A one-dimensional cluster A₃BC with contact forces

The real line holds three bosons A of mass 1, one particle B of mass 1 and a fixed centre C. H = Σpᵢ²/2mᵢ + Σgᵢⱼδ(xᵢ − xⱼ) over ten pairs (ħ = 1), where g(AA) = −4, g(AB) = −1, g(AC) = −1 and g(BC) = −1. Is A₃BC stable, and where is the bottom E of its spectrum?

Decimal bounds, including those on the margin of stability, are rounded outwards (lower ones down, upper ones up). Percentages come from the printed bounds.

A pair of reduced mass μ has the cusp exp(−κ|x|), with κ = −μg: κ(AA) = 4 × 1/2 = 2, κ(AB) = 1 × 1/2 = 1/2, κ(AC) = 1 × 1 = 1 and κ(BC) = 1 × 1 = 1. So A₂ is bound at −½ × 2 × 4 = −4, AB is bound at −½ × 1/2 × 1 = −1/4, AC is bound at −½ × 1 × 1 = −1/2 and BC is bound at −½ × 1 × 1 = −1/2.

Share each particle's kinetic energy equally among its attractive pairs (four for A, four for B), which then have reduced masses μ(AA) = 2, μ(AB) = 2, μ(AC) = 4 and μ(BC) = 4. That gives E ≥ −Σμg²/2 = −59.

Barta: E is at least the least Hψ/ψ of any positive ψ. The product ψ of the ten cusps cancels every δ, and decays in each gap at the rate a = Σκ of the pairs spanning it. With vᵢ = −∂ᵢ ln ψ/mᵢ, the ten orderings up to reflection have
ordering | a | v | Hψ/ψ = −Σ½mv² | probability, rounded to sum to 1
AAABC | 11/2, 7, 9/2, 4 | −11/2, −3/2, 5/2, 1/2, 0 | −39/2 | 0.1184
AAACB | 11/2, 7, 9/2, 5/2 | −11/2, −3/2, 5/2, 0, 5/2 | −45/2 | 0.1894
AABAC | 11/2, 7, 15/2, 4 | −11/2, −3/2, −1/2, 7/2, 0 | −45/2 | 0.0710
AABCA | 11/2, 7, 15/2, 11/2 | −11/2, −3/2, −1/2, 0, 11/2 | −63/2 | 0.0517
AACAB | 11/2, 7, 7, 5/2 | −11/2, −3/2, 0, 9/2, 5/2 | −59/2 | 0.1217
AACBA | 11/2, 7, 7, 11/2 | −11/2, −3/2, 0, 3/2, 11/2 | −65/2 | 0.0553
ABAAC | 11/2, 7, 15/2, 4 | −11/2, −3/2, −1/2, 7/2, 0 | −45/2 | 0.0710
ABACA | 11/2, 7, 15/2, 11/2 | −11/2, −3/2, −1/2, 0, 11/2 | −63/2 | 0.0517
ACAAB | 11/2, 15/2, 7, 5/2 | −11/2, 0, 1/2, 9/2, 5/2 | −57/2 | 0.1136
BAAAC | 5/2, 7, 15/2, 4 | −5/2, −9/2, −1/2, 7/2, 0 | −39/2 | 0.1562
The least value, in AACBA, proves E ≥ −65/2 = −32.5000. The probabilities go as 1/Πa, and averaging with their unrounded values gives E ≤ −200805/8132 ≤ −24.6931.

The v need not be a gradient. Squaring ∂ᵢ + mᵢvᵢ proves E ≥ −max Σ½mv² whenever the separation speeds of two neighbours, before and after their exchange, add up to at least −2g: 8 for AA, 2 for AB, 2 for AC and 2 for BC. The centre C keeps v = 0. The optimum rounds to this, with v reversed and negated in mirror images.
ordering | v | Σ½mv²
AAABC | −6.55, −2.55, 1.45, 0.32, 0 | 25.80495
AAACB | −6.18, −2.18, 1.82, 0, 2.32 | 25.8198
AABAC | −6.36, −2.36, −0.97, 2.16, 0 | 25.81285
AABCA | −5.61, −1.61, −0.54, 0, 4.16 | 25.8307
AACAB | −5.33, −1.33, 0, 3.82, 2.64 | 25.8699
AACBA | −5.17, −1.17, 0, 1.46, 4.64 | 25.8795
ABAAC | −6.2, −2.26, −1.65, 2.35, 0 | 25.8963
ABACA | −5.38, −1.76, −0.83, 0, 4.35 | 25.8267
ACAAB | −4.49, 0, 0.67, 4.67, 3.05 | 25.8602
BAAAC | −3.57, −5.51, −1.51, 2.49, 0 | 25.7926
In AACAB, for instance, AA has 2 × 4 = 8, AC has 1.33 + 0.67 = 2 with ACAAB, CA has 3.82 − 1.82 = 2 with AAACB and AB has −1.18 + 3.18 = 2 with AACBA. Hence E ≥ −25.8963.

For an upper bound, let the rate in a gap depend freely on the two groups that it separates: a = 5.4 for A–A₂BC, 2.7 for B–A₃C, 5.8 for C–A₃B, 7.4 for A₂–ABC, 7.3 for AB–A₂C, 8.3 for AC–A₂B and 5.8 for BC–A₃.
ordering | probability | v | Σ½mv² | contacts Σga
AAABC | 0.0865 | −5.4, −2, 1.6, 0, 0 | 17.86 | −21.6 − 29.6 − 5.8 − 5.8 = −62.8
AAACB | 0.1857 | −5.4, −2, 1.6, 0, 2.7 | 21.51 | −21.6 − 29.6 − 5.8 − 2.7 = −59.7
AABAC | 0.0604 | −5.4, −2, −0.9, 2.5, 0 | 20.11 | −21.6 − 7.4 − 8.3 − 5.8 = −43.1
AABCA | 0.0649 | −5.4, −2, −0.9, 0, 5.4 | 31.57 | −21.6 − 7.4 − 8.3 − 5.4 = −42.7
AACAB | 0.1476 | −5.4, −2, 0, 4.6, 2.7 | 30.81 | −21.6 − 7.4 − 7.3 − 2.7 = −39
AACBA | 0.0738 | −5.4, −2, 0, 1.9, 5.4 | 32.97 | −21.6 − 7.4 − 7.3 − 5.4 = −41.7
ABAAC | 0.0612 | −5.4, −1.9, −1, 2.5, 0 | 20.01 | −5.4 − 7.3 − 33.2 − 5.8 = −51.7
ABACA | 0.0658 | −5.4, −1.9, −1, 0, 5.4 | 31.47 | −5.4 − 7.3 − 8.3 − 5.4 = −26.4
ACAAB | 0.1316 | −5.4, 0, 1, 4.6, 2.7 | 29.31 | −5.4 − 8.3 − 29.2 − 2.7 = −45.6
BAAAC | 0.1225 | −2.7, −4.6, −1, 2.5, 0 | 17.85 | −2.7 − 29.2 − 33.2 − 5.8 = −70.9
The unrounded entries give E ≤ −25.1962, and sums of 3, 8 and 24 such functions, with identical particles told apart and then symmetrized, give −25.3805, −25.4781 and −25.5432 (2.8 s).

Against E ≤ −25.5432, relative gaps are 131% for shared kinetic energy, 27% for Barta and 1.2% for the unrounded v, whose bound is −25.8426 (20 ms). Uncertified, the optimum's multipliers (and the trial state) give probability 0.179 (0.180) to AAACB, 0.182 (0.164) to AACAB and 0.145 (0.141) to ACAAB, the trial state's three likeliest orderings, while ⟨δ⟩ is 2.97 (2.94) for AA, 1.74 (1.72) for AB, 2.92 (2.83) for AC and 2.09 (2.09) for BC.

The same bound on the fragments gives thresholds of at least −21.4092 for B + A₃C, at least −18.3438 for C + A₃B, −33/2 for BC + A₃, at least −8.7799 for A + A₂BC, at least −6.5000 for AB + A₂C, at least −5.6900 for A₂ + ABC and at least −5.5295 for AC + A₂B. So A₃BC is stable, by at least 4.1340, or about 16% of |E|.